Temple's bound with a proved gap for an 11-site piece of the triangular lattice in the Hubbard model

The sites, with one orbital each, lie on a triangular grid:

   1
 2   3   4   5
   6   7   8   9
        10  11

The 20 nearest-neighbour bonds are 1–2–3–4–5, 6–7–8–9, 10–11, 1–3, 2–6, 3–6, 3–7, 4–7, 4–8, 5–8, 5–9, 7–10, 8–10, 8–11 and 9–11. The Hamiltonian is H = −t Σ hᵢⱼ + U Σ nᵢ↑nᵢ↓, where hᵢⱼ = Σσ (c†ᵢσ cⱼσ + h.c.) hops along a bond. Here t = −1 and U = 2, so energies are in units of |t|.

With four electrons and total spin 0, this finite lattice model has 1,210 multiplets, with energies E₀ ≤ E₁ ≤ …. We bound E₀ from both sides, using only products of the Hamiltonian with vectors.

Bounds are rounded outwards: lower ones (including Temple's ρ) down, and upper ones (the mean energies) up. Differences and percentages come from the printed numbers.

Temple's inequality says that a state with mean energy m and variance σ² gives E₀ ≥ m − σ²/(ρ − m), provided that m < ρ ≤ E₁. It follows from ⟨(H − E₀)(H − ρ)⟩ ≥ 0. A Ritz value for E₁ is an upper bound, so it can't serve as ρ. But the repulsion is positive, so no level Eⱼ falls as U grows, and at U = 0 all are known. The one-electron levels are −2.1636, −2, −1.5735, −1.3764, −1, −0.7018, 0.0536, 1, 1.0435, 2.7276 and 3.9905. Listing their occupations from the lowest up, the free singlets begin:

level | occupations | energy
E₀ | 22 | −8.3272
E₁ | 211 | −7.9007
E₂ | 121 | −7.7371
E₃ | 2101 | −7.7036
E₄ | 1201 | −7.5400
E₅ | 202 | −7.4742

The free E₁ gives ρ = −7.901, but at U = 2 the best trial state has m = −7.679341, which is above it. So start from E₅ ≥ −7.475 and raise U in steps, with the start and the steps planned from the numerical low spectrum up to the final U. Eⱼ ≥ x means that at most j levels lie below x, so finding i of them in a window under x leaves at most j − i below the window, there and at all larger U. Residuals verify each value to 10⁻⁴ (0.02 s in all, without the planning).

U | known | eigenvalues found below that | conclusion
0.1 | E₅ ≥ −7.475 | −7.4862 | E₄ ≥ −7.487
0.4 | E₄ ≥ −7.487 | −7.5033, −7.5631 | E₂ ≥ −7.564
1.2 | E₂ ≥ −7.564 | −7.5681 | E₁ ≥ −7.569

So ρ = −7.569 is valid at U = 2, whereas such a chain from E₃ or E₄ is estimated to end near −7.72 or −7.61. The trial states are Lanczos vectors grown from the free ground singlet, which has Σ⟨nᵢ↑nᵢ↓⟩ = 0.0026 + 0.0040 + 0.0978 + 0.0920 + 0.0134 + 0.0159 + 0.1339 + 0.0911 + 0.0125 + 0.0143 + 0.0166 = 0.4941, and so m ≈ −8.3272 + 2×0.4941. The tridiagonal matrix begins with −7.34, −1.33, 0.68, 1.82, 5.59 on its diagonal and 1.17, 3.54, 4.40, 5.28 beside it. Lehmann's bound is Temple's for the vector of the same Krylov space that makes it highest. Widths are shares of the 0.341 that m gains in all.

Lanczos steps | m ≥ E₀ | σ² | ρ − m | Temple | width | Lehmann | width
0 | −7.338 | 1.36 | −0.231 | no bound | – | no bound | –
1 | −7.557 | 0.426 | −0.012 | no bound | – | no bound | –
2 | −7.623 | 0.196 | 0.054 | −11.3 | 1078% | −10.27 | 776%
3 | −7.653 | 0.126 | 0.084 | −9.16 | 442% | −8.49 | 245%
4 | −7.6672 | 0.0503 | 0.0982 | −8.18 | 150% | −7.97 | 89%
6 | −7.6765 | 0.0117 | 0.1075 | −7.79 | 33% | −7.734 | 17%
8 | −7.6787 | 0.00205 | 0.1097 | −7.698 | 5.7% | −7.690 | 3.3%
10 | −7.67918 | 0.000501 | 0.11018 | −7.6838 | 1.4% | −7.6815 | 0.68%
12 | −7.67930 | 0.000158 | 0.11030 | −7.6808 | 0.44% | −7.67996 | 0.19%
15 | −7.679341 | 0.000020 | 0.110341 | −7.67953 | 0.055% | −7.679427 | 0.025%

Taking E₀ ≈ −7.679341, after six steps the upper bound is off by 0.0028 and Temple's by 0.11. The inequality allows the admixed states to sit at ρ, 0.110 above E₀, while their typical excitation energy σ²/(m − E₀) is 0.0117/0.0028 ≈ 4.2. The numerical E₁ ≈ −7.433 in place of ρ would narrow Temple's last bracket by a factor of 2.23. Temple's last bound is −7.67953, and Lehmann's best gives −7.679427 ≤ E₀ ≤ −7.679341. This singlet is nondegenerate, with the next at least 0.110341 higher.